Spin conditions in density-matrix bounds: HBC, (4e, 5o)

The model geometry, chosen for the triplet, is linear, with these bond lengths in Å: B–C 1.45; B–H 1.19. H is the Coulomb Hamiltonian of 4 electrons in the 5 natural orbitals of a CASSCF/cc-pVDZ solution, averaged equally over ³A₂ and ¹A₂, with 4 inner orbitals (4 a₁) kept full. This finite model is defined by its integrals in double precision, and its lower bounds say nothing about the continuum.

Orbitals (C2v labels; main atomic weights):
1 (a₁): σ on C; C 2s 63%, C 2p 35%
2 (b₁), 3 (b₂): π(B–C); C 2p 55%, B 2p 44%
4 (b₁), 5 (b₂): π*(B–C); B 2p 52%, C 2p 44%

The determinant Φ with occupations |21100⟩ and unpaired spins up lies at −62.9534 hartree. E is H's lowest triplet eigenvalue, in millihartree (mEh) from there, and −E will be called the correlation energy. How much does each way of imposing the spin tighten the lower bound, and can the bounds order the triplet and the singlet of this H?

Energy bounds are rounded outwards (lower ones down, upper ones up). The gaps and percentages that follow come from the printed numbers, and are rounded up where marked ≤.

⟨H⟩ is linear in the one- and two-electron density matrices (the moments), so its minimum under conditions that every state obeys is a lower bound, here certified in interval arithmetic. The minimizing moments are called the optimum. With annihilators a, occupations n = a†a and their total N, ⟨B†B⟩ ≥ 0 for any linear combination B of monomials aa (D), a†a† (Q) or a†a (G). For aaa (T1) or a†aa (T2), the three-electron terms cancel in ⟨B†B + BB†⟩ ≥ 0. T2′ is ⟨B†B + CC†⟩ ≥ 0, where C is of type a†aa and B adds single annihilators to it.

Full CI (12 ³A₂ functions) gives a state Ψ with the leading weights |21100⟩ 0.960, |20011⟩ 0.015, |02110⟩ 0.0065, |01201⟩ 0.0065, |01102⟩ 0.0059, |01120⟩ 0.0059 and occupations 1.949, 0.991, 0.991, 0.034, 0.034. Ψ proves E ≤ −30.049 and is numerically exact, so a lower bound's gap to that is its own slack. The lowest singlet (¹A₁, led by |20200⟩ 0.475, |22000⟩ 0.475) is at most −1.641 and the lowest quintet (⁵B₁, led by |11101⟩ 0.899, |10111⟩ 0.101) is at most 208.1.

With only ⟨X(N − 4)⟩ = 0, for X = 1 or a†a, every spin is admitted. ⟨X(S_z − 1)⟩ = 0 admits every S ≥ 1. ⟨S²⟩ = 2 on spin-averaged moments admits mixtures, such as 2/3 singlet and 1/3 quintet (2/3×0 + 1/3×6 = 2). Those trial states give 2/3×(−1.641) + 1/3×208.1 ≈ 68.3, which is above E, so this mixture does no harm. One can also fix ⟨S²⟩ together with any S_z of the triplet. In the top component, S_z = 1, which is Ψ's and has 3 ↑ and 1 ↓ electrons, ⟨S₋S₊⟩ = 2 − 1×2 = 0, so ⟨XS₊⟩ = 0 as well.

Lower bounds on E, with gaps over the correlation energy:
imposed | moments | DQG | DQG+T1 | DQG+T1+T2′ | seconds | ⟨S²⟩ at DQG
no spin | 70 | −50.8 (69%) | −43.11 (43%) | −30.487 (1.5%) | 0.02/0.03/0.08 | 1.85
S², averaged | 70 | −48.58 (62%) | −37.58 (25%) | −30.454 (1.3%) | 0.02/0.03/0.08 | 2.00
S_z = 1 alone | 153 | −30.513 (1.5%) | −30.050 (≤ 0.0034%) | −30.050 (≤ 0.0034%) | 0.05/0.08/0.2 | 2.02
S², S_z = 0 | 153 | −47.07 (57%) | −35.49 (18%) | −30.326 (0.92%) | 0.04/0.06/0.3 | 2.00
S², S_z = 1, S₊ | 153 | −30.210 (0.54%) | −30.050 (≤ 0.0034%) | −30.050 (≤ 0.0034%) | 0.05/0.07/0.2 | 2.00

The top component closes 99.1% of the averaged DQG gap.

With S_z = 1 alone, the DQG optimum breaks ⟨XS₊⟩ = 0 for X = a†₂↓a₂↑.
term of XS₊ | Ψ | that optimum
a†₁↑a†₂↓a₂↑a₁↓ | 0.000 | 0.001
n₂↓ − n₂↑n₂↓ | 0.000 | 0.006
a†₂↓a†₃↑a₃↓a₂↑ | 0.000 | 0.002
a†₂↓a†₄↑a₄↓a₂↑ | 0.000 | 0.000
a†₂↓a†₅↑a₅↓a₂↑ | 0.000 | 0.000
sum | 0.000 | 0.009

Even in the top component, the DQG optimum violates T1, for example on orbitals 1 [σ on C], 2, 3 [π(B–C)] and 4, 5 [π*(B–C)]. Take B₁ = a₃↑a₂↑a₁↓ and B₂ = a₅↑a₄↑a₁↓ (braces are anticommutators).
rounded mean of | Ψ | DQG
{B₁†, B₁} = n₁↓n₂↑n₃↑ + (1−n₁↓)(1−n₂↑)(1−n₃↑) = 1 − n₁↓ − n₂↑ − n₃↑ + n₁↓n₂↑ + n₁↓n₃↑ + n₂↑n₃↑ | 0.9595 | 0.9592
{B₂†, B₂} = n₁↓n₄↑n₅↑ + (1−n₁↓)(1−n₄↑)(1−n₅↑) | 0.0151 | 0.0147
{B₁†, B₂} = [n₁↓ + (1−n₁↓)]a†₂↑a†₃↑a₅↑a₄↑ = a†₂↑a†₃↑a₅↑a₄↑ | −0.1202 | −0.1207
In the last column the cross term's size exceeds the Cauchy–Schwarz limit √(0.9592×0.0147) = 0.1187. For B = B₁ + 8B₂, ⟨B†B + BB†⟩ = 0.9592 + 64×0.0147 − 16×0.1207 = −0.0312, against 0.0027 in Ψ. Alone, this 2×2 block gives E ≥ −30.202, closing 5.0% of the gap.

There too, the DQG optimum violates T2, for example on orbitals 2, 3 [π(B–C)]. Take B₁ = n₃↑a₂↓, B₂ = n₂↑a₂↓ and B₃ = a†₃↑a₃↓a₂↑.
rounded mean of | Ψ | DQG
{B₁†, B₁} = n₂↓n₃↑ + (1−n₂↓)n₃↑ = n₃↑ | 0.98460 | 0.98421
{B₂†, B₂} = n₂↑n₂↓ + n₂↑(1−n₂↓) | 0.98460 | 0.98421
{B₃†, B₃} = n₂↑(1−n₃↑)n₃↓ + (1−n₂↑)n₃↑(1−n₃↓) | 0.00017 | 0.00001
{B₁†, B₂} = n₂↑n₂↓n₃↑ + n₂↑(1−n₂↓)n₃↑ = n₂↑n₃↑ | 0.98426 | 0.98363
{B₁†, B₃} = a†₂↓a†₃↑a₃↑a†₃↑a₃↓a₂↑ = a†₂↓a†₃↑a₃↓a₂↑ | 0.00000 | −0.00041
{B₂†, B₃} = −a†₃↑a₃↓a₂↑a†₂↑a†₂↓a₂↑ = −a†₂↓a†₃↑a₃↓a₂↑ | 0.00000 | 0.00041
For B = B₁ − B₂ + 2B₃, the last column gives ⟨B†B + BB†⟩ = 0.98421 + 0.98421 + 4×0.00001 − 2×0.98363 − 4×0.00041 − 4×0.00041 = −0.00208, against 0.00136 in Ψ. Alone, this 3×3 block gives E ≥ −30.202, closing 5.0% of the gap.

With averaged moments, the DQG optimum violates T1, for example on orbitals 2 [π(B–C)] and 4 [π*(B–C)]. For B = a₄↑a₂↓a₂↑, {B†, B} = n₂↑n₂↓n₄↑ + (1−n₂↑)(1−n₂↓)(1−n₄↑) = 1 − n₂↑ − n₂↓ − n₄↑ + n₂↑n₂↓ + n₂↑n₄↑ + n₂↓n₄↑ has the mean 0.011 in the averaged Ψ, but −0.009 in that optimum.

The singlet is bounded with averaged moments and ⟨S²⟩ = 0. With the top component's bounds and the two trial energies, that encloses its height above the triplet.
conditions | singlet ≥ | at least | at most
DQG | −20.03 | −20.03 − (−30.049) = 10.019 | −1.641 − (−30.210) = 28.569
DQG+T1 | −13.15 | −13.15 − (−30.049) = 16.899 | −1.641 − (−30.050) = 28.409
DQG+T1+T2′ | −2.114 | −2.114 − (−30.049) = 27.935 | −1.641 − (−30.050) = 28.409
DQG proves that the triplet is the lower of the two in these orbitals, and the last rung pins the splitting to a width of 0.474, or 1.7% of the trial energies' difference.